A ring of 23 squares around 2/5 of a flux quantum

· · · · · A ·
· · B C D E F
· G H I ○ ○ J
K L ○ ○ ○ M N
O P Q R S T U
V W · · · · ·

A flux f = 2/5 threads the hole ○, and the lettered unit squares are field-free, with Neumann walls. Bound the lowest eigenvalue λ₁ of the continuum magnetic Laplacian.

Bounds, including those on the difference between two levels, are rounded outwards (lower ones down, upper ones up). Gaps and that difference come from the printed bounds.

For an upper bound, let ψ have constant modulus, and let its phase change only across the strips from the hole to the outside: D, J, Q, R and S of length 1; AE, BH, CI, KL, MN and MT of length 2; GHI of length 3. They cross at right angles in H, I and M, and add like resistors, to Σ1/length = 25/3, so λ₁ ≤ (4π/5)²/(23×25/3) ≤ 0.0330.

From below, split ψ into its means on the squares and a remainder, which costs at least π². That gives 1/λ₁ ≤ 1/a + 1/π², where a is the lowest level of the squares' graph Laplacian, with the phase 4π/5 on PQ. Less 0.0194, that matrix has these Gaussian pivots:

square | neighbours | diagonal | pivot
A | E | 0.9806 | 0.981
B | C H | 1.9806 | 1.981
C | B D I | 2.9806 | 2.476
D | C E | 1.9806 | 1.577
E | A D F | 2.9806 | 1.327
F | E J | 1.9806 | 1.227
G | H L | 1.9806 | 1.981
H | B G I | 2.9806 | 1.821
I | C H | 1.9806 | 0.470
J | F N | 1.9806 | 1.065
K | L O | 1.9806 | 1.981
L | G K P | 2.9806 | 1.524
M | N T | 1.9806 | 1.981
N | J M U | 2.9806 | 1.516
O | K P V | 2.9806 | 2.306
P | L O Q W | 3.9806 | 2.542
Q | P R | 1.9806 | 1.587
R | Q S | 1.9806 | 1.351
S | R T | 1.9806 | 1.240
T | M S U | 2.9806 | 1.512
U | N T | 1.9806 | 0.155
V | O W | 1.9806 | 1.342
W | P V | 1.9806 | 0.00082

All 23 are positive, so a > 0.0194 and λ₁ ≥ 0.0193. On Crouzeix–Raviart triangles of diameter h:

h | edges | Liu's bound | linear Ritz | gap/Ritz | time
1 | 157 | 0.0213 | 0.0262 | 19% | 30 ms
1/2 | 590 | 0.0225 | 0.0245 | 8.2% | 70 ms
1/4 | 2284 | 0.02305 | 0.02383 | 3.3% | 0.1 s
1/8 | 8984 | 0.02327 | 0.02359 | 1.4% | 0.5 s

Given Liu's bound on a higher level, Lehmann–Goerisch with quartic elements encloses two.

f | graph bound | given | λ₁ | λ₂ | strips' bound
1/12 | 0.000866 | λ₃ ≥ 0.176 | 0.001050 to 0.001051 | 0.1136 to 0.1138 | π²/6900 ≤ 0.00144
1/6 | 0.00345 | λ₃ ≥ 0.193 | 0.004191 to 0.004192 | 0.09855 to 0.09857 | π²/1725 ≤ 0.00573
1/4 | 0.00774 | λ₃ ≥ 0.211 | 0.009380 to 0.009382 | 0.08209 to 0.08210 | 3π²/2300 ≤ 0.0129
1/3 | 0.0135 | λ₃ ≥ 0.228 | 0.01651 to 0.01652 | 0.06632 to 0.06633 | 4π²/1725 ≤ 0.0229
2/5 | 0.0193 | λ₃ ≥ 0.238 | 0.02342 to 0.02343 | 0.05486 to 0.05488 | 48π²/14375 ≤ 0.0330
5/12 | 0.0208 | λ₃ ≥ 0.24 | 0.02525 to 0.02526 | 0.05225 to 0.05226 | π²/276 ≤ 0.0358
1/2 | 0.0268 | λ₃ ≥ 0.245 | 0.03204 to 0.03205 | 0.04365 to 0.04367 | 3π²/575 ≤ 0.0515

At f = 1/2 they avoid crossing by 0.0116 to 0.0117, and the lower quartic state has these probabilities, in percent and uncertified:

  ·   ·   ·   ·   · 2.0   ·
  ·   · 6.3 5.4 3.6 1.9 0.8
  · 7.4 6.7 6.0   ○   ○ 0.2
8.1 7.7   ○   ○   ○ 0.2 0.1
8.2 7.5 5.7 3.5 1.6 0.6 0.2
8.3 8.0   ·   ·   ·   ·   ·